Beyond T2 with three-electron density matrices: boron trichloride (BCl₃) with B–Cl at 3 Å, (8e, 8o)

The model geometry is planar D3h, with these bond lengths in Å: each B–Cl 1.74. From there B–Cl1, B–Cl2 and B–Cl3 are set to 3 Å, the pieces moving rigidly. H is the Coulomb Hamiltonian of 8 electrons in the 8 natural orbitals of a ¹A₁ CASSCF/cc-pVDZ solution, with 24 inner orbitals (11 a₁, 2 a₂, 3 b₁, 8 b₂) kept full. This finite model is defined by its integrals in double precision, and its lower bounds say nothing about the continuum.

Orbitals (C2v labels; main atomic weights):
1 (b₁): Cl1 3pπ
2 (a₁): B 2s
3 (a₁): σ(B–Cl1); Cl1 3p 56%, Cl2/Cl3 3p 25%
4 (b₂): σ(B–Cl2, B–Cl3); Cl2/Cl3 3p 83%, B 2p 17%
5 (a₁): σ*(B–Cl); Cl2/Cl3 3p 64%, Cl1 3p 27%
6 (a₁): σ*(B–Cl1); B 2p 80%, Cl1 3p 13%
7 (b₂): σ*(B–Cl2, B–Cl3); B 2p 81%, Cl2/Cl3 3p 17%
8 (b₁): B 2pπ

The determinant Φ with occupations |22220000⟩ lies at −1402.7979 hartree. E is H's lowest singlet eigenvalue, in millihartree (mEh) from there, and −E will be called the correlation energy. How much of the gap that the two-electron conditions leave do the four three-electron conditions close, and which of them matter?

Energy bounds are rounded outwards (lower ones down, upper ones up). The gaps and percentages that follow come from the printed numbers, except the last sentence's shares, which are rounded to add up to 100%.

⟨H⟩ is linear in the one- and two-electron density matrices (the moments), so its minimum under conditions that every state obeys is a lower bound, here certified in interval arithmetic. The minimizing moments are called the optimum. With annihilators a, occupations n = a†a and their total N, ⟨B†B⟩ ≥ 0 for any linear combination B of monomials aa (D), a†a† (Q) or a†a (G). For aaa (T1) or a†aa (T2), the three-electron terms cancel in ⟨B†B + BB†⟩ ≥ 0. The moments are spin-invariant, and obey the sum rules ⟨X(N − 8)⟩ = ⟨XS_z⟩ = 0 for X = 1 or a†a.

Full CI (492 ¹A₁ functions) gives a state Ψ with the leading weights |22220000⟩ 0.516, |22202000⟩ 0.123, |22022000⟩ 0.084, |22111010⟩ 0.063, |22021100⟩ 0.034, |22201100⟩ 0.029. With such a weight, Φ may lie well above the Hartree–Fock determinant, which would make relative gaps look smaller. Another singlet lies only about 17 mEh higher, so an optimum may resemble a mixture of states more than Ψ. Ψ proves E ≤ −213.561 and is numerically exact, so a lower bound's gap to that is its own slack. With two-electron moments alone:
conditions | E ≥ | gap | gap over −E | seconds
DQG | −244.0 | 30.439 | 14% | 0.3
DQG+T1 | −233.48 | 19.919 | 9.3% | 0.6
DQG+T1+T2 | −217.50 | 3.939 | 1.8% | 3.3

T1 and T2 each ask only that a sum of two squares be positive. With three-electron moments as further unknowns, each square can be held positive alone: ⟨B†B⟩ ≥ 0 for B of type aaa (D3) and a†a†a† (Q3), which add up to T1, and a†aa (E3) and a†a†a (F3), which add up to T2. The sum rules, now also with X = a†a†aa, tie the 56 electron triples to the 28 pairs. The unknowns grow from 352 to 4,488, and the new conditions are matrices of these sizes, by spatial symmetry.
operators | a₁ | a₂ | b₁ | b₂
D3, Q3, spin 1/2 | 52 | 32 | 42 | 42
D3, Q3, spin 3/2 | 12 | 16 | 14 | 14
E3, F3, spin 1/2 | 160 | 96 | 128 | 128
E3, F3, spin 3/2 | 64 | 48 | 56 | 56

Each line below adds some of them to DQG+T1+T2. An eigenvalue is the least value of a condition's mean square over B with coefficients of norm 1, and the last column has those below −10⁻⁵ of the conditions left out, at the optimum found. That optimum is uncertified. Its three-electron moments do not enter ⟨H⟩ and need not be unique, so one violated inequality can sometimes be mended at no cost, even where the whole condition cannot.
added | E ≥ | gap over −E | share of the DQG+T1+T2 gap closed | seconds | eigenvalues
D3 and Q3 | −217.24 | 1.7% | 6.6% | 74 | E3 −0.022, F3 −0.026
E3 | −215.206 | 0.77% | 58% | 100 | D3 −0.00073, Q3 −0.0036, F3 −0.010
F3 | −215.58 | 0.95% | 49% | 91 | D3 −0.0069, Q3 −0.00014, E3 −0.011
E3 and F3 | −213.841 | 0.13% | 93% | 102 | D3 −0.00046, Q3 −0.00006
all four | −213.791 | 0.11% | 94% | 112 | –

With D3 and Q3, the optimum violates F3, for example on orbitals 2 [B 2s], 5 [σ*(B–Cl)] and 7 [σ*(B–Cl2, B–Cl3)]. Take B₁ = a†₅↑a†₇↑a₂↓ and B₂ = a†₂↑a†₅↑a₇↓.
rounded mean of | Ψ | optimum
B₁†B₁ = n₂↓(1−n₅↑)(1−n₇↑) = n₂↓ − n₂↓n₅↑ − n₂↓n₇↑ + n₂↓n₅↑n₇↑ | 0.5665 | 0.5532
B₂†B₂ = (1−n₂↑)(1−n₅↑)n₇↓ | 0.0088 | 0.0052
B₁†B₂ = (1−n₅↑)a†₂↑a†₂↓a₇↓a₇↑ | −0.0624 | −0.0632
In the last column the cross term's size exceeds the Cauchy–Schwarz limit √(0.5532×0.0052) = 0.0536. For B = B₁ + 7B₂, ⟨B†B⟩ = 0.5532 + 49×0.0052 − 14×0.0632 = −0.0768, against 0.1241 in Ψ. T2 lets this pass, because the optimum's ⟨BB†⟩ is about 13, which makes up for it. Imposing this 2×2 block alone gains next to nothing.

With E3, the optimum violates F3, for example on orbitals 1 [Cl1 3pπ], 2 [B 2s] and 4 [σ(B–Cl2, B–Cl3)]. Take B₁ = a†₁↑a†₄↑a₂↓ and B₂ = a†₁↑a†₂↑a₄↓.
rounded mean of | Ψ | optimum
B₁†B₁ = (1−n₁↑)n₂↓(1−n₄↑) = n₂↓ − n₁↑n₂↓ − n₂↓n₄↑ + n₁↑n₂↓n₄↑ | 0.0019 | 0.0010
B₂†B₂ = (1−n₁↑)(1−n₂↑)n₄↓ | 0.0002 | 0.0002
B₁†B₂ = −(1−n₁↑)a†₂↑a†₂↓a₄↓a₄↑ | 0.0000 | −0.0024
In the last column the cross term's size exceeds the Cauchy–Schwarz limit √(0.0010×0.0002) = 0.0004. For B = B₁ + B₂, ⟨B†B⟩ = 0.0010 + 0.0002 − 2×0.0024 = −0.0036, against 0.0021 in Ψ. T2 lets this pass, because the optimum's ⟨BB†⟩ is about 0.28, which makes up for it. Imposing this 2×2 block alone gives E ≥ −215.204, closing 0.1% of the gap of that rung.

With F3, the optimum violates E3, for example on orbitals 6 [σ*(B–Cl1)], 7 [σ*(B–Cl2, B–Cl3)] and 8 [B 2pπ]. Take B₁ = a†₆↓a₈↓a₇↑ and B₂ = a†₆↓a₈↑a₇↓.
rounded mean of | Ψ | optimum
B₁†B₁ = (1−n₆↓)n₇↑n₈↓ = n₇↑n₈↓ − n₆↓n₇↑n₈↓ | 0.0017 | 0.0009
B₂†B₂ = (1−n₆↓)n₇↓n₈↑ | 0.0018 | 0.0002
B₁†B₂ = (1−n₆↓)a†₇↑a†₈↓a₈↑a₇↓ | 0.0000 | 0.0015
In the last column the cross term's size exceeds the Cauchy–Schwarz limit √(0.0009×0.0002) = 0.0004. For B = B₁ − B₂, ⟨B†B⟩ = 0.0009 + 0.0002 − 2×0.0015 = −0.0019, against 0.0035 in Ψ. T2 lets this pass, because the optimum's ⟨BB†⟩ is about 0.16, which makes up for it. Imposing this 2×2 block alone gains next to nothing.

The optima can be compared with Ψ. In this selection, n with no arrow counts both spins, and S is an orbital's spin.
rounded mean of | Ψ | all four | DQG+T1+T2 | DQG
n₁ | 1.989 | 1.987 | 1.960 | 1.908
n₂ | 1.882 | 1.881 | 1.862 | 1.815
n₃ | 1.553 | 1.555 | 1.566 | 1.588
n₄ | 1.486 | 1.486 | 1.474 | 1.509
n₅ | 0.688 | 0.689 | 0.700 | 0.713
n₆ | 0.175 | 0.175 | 0.184 | 0.185
n₇ | 0.168 | 0.169 | 0.179 | 0.191
n₈ | 0.057 | 0.059 | 0.074 | 0.091
a†₅↑a†₅↓a₄↓a₄↑ | −0.274 | −0.273 | −0.266 | −0.283
a†₅↑a†₅↓a₃↓a₃↑ | −0.221 | −0.220 | −0.207 | −0.223
a†₈↑a†₈↓a₂↓a₂↑ | −0.139 | −0.139 | −0.138 | −0.172
S₅·S₇ | −0.055 | −0.055 | −0.057 | −0.066
S₅·S₆ | −0.054 | −0.054 | −0.056 | −0.051

So −213.791 ≤ E ≤ −213.561. The three-electron conditions divide the gap by about 3.939/0.230 = 17, for 34 times the run time. What is left is the sum of the certificate's squares in Ψ. In the one found, before rounding, E3 holds 50%, F3 holds 45%, D3 holds 3% and the others 2%.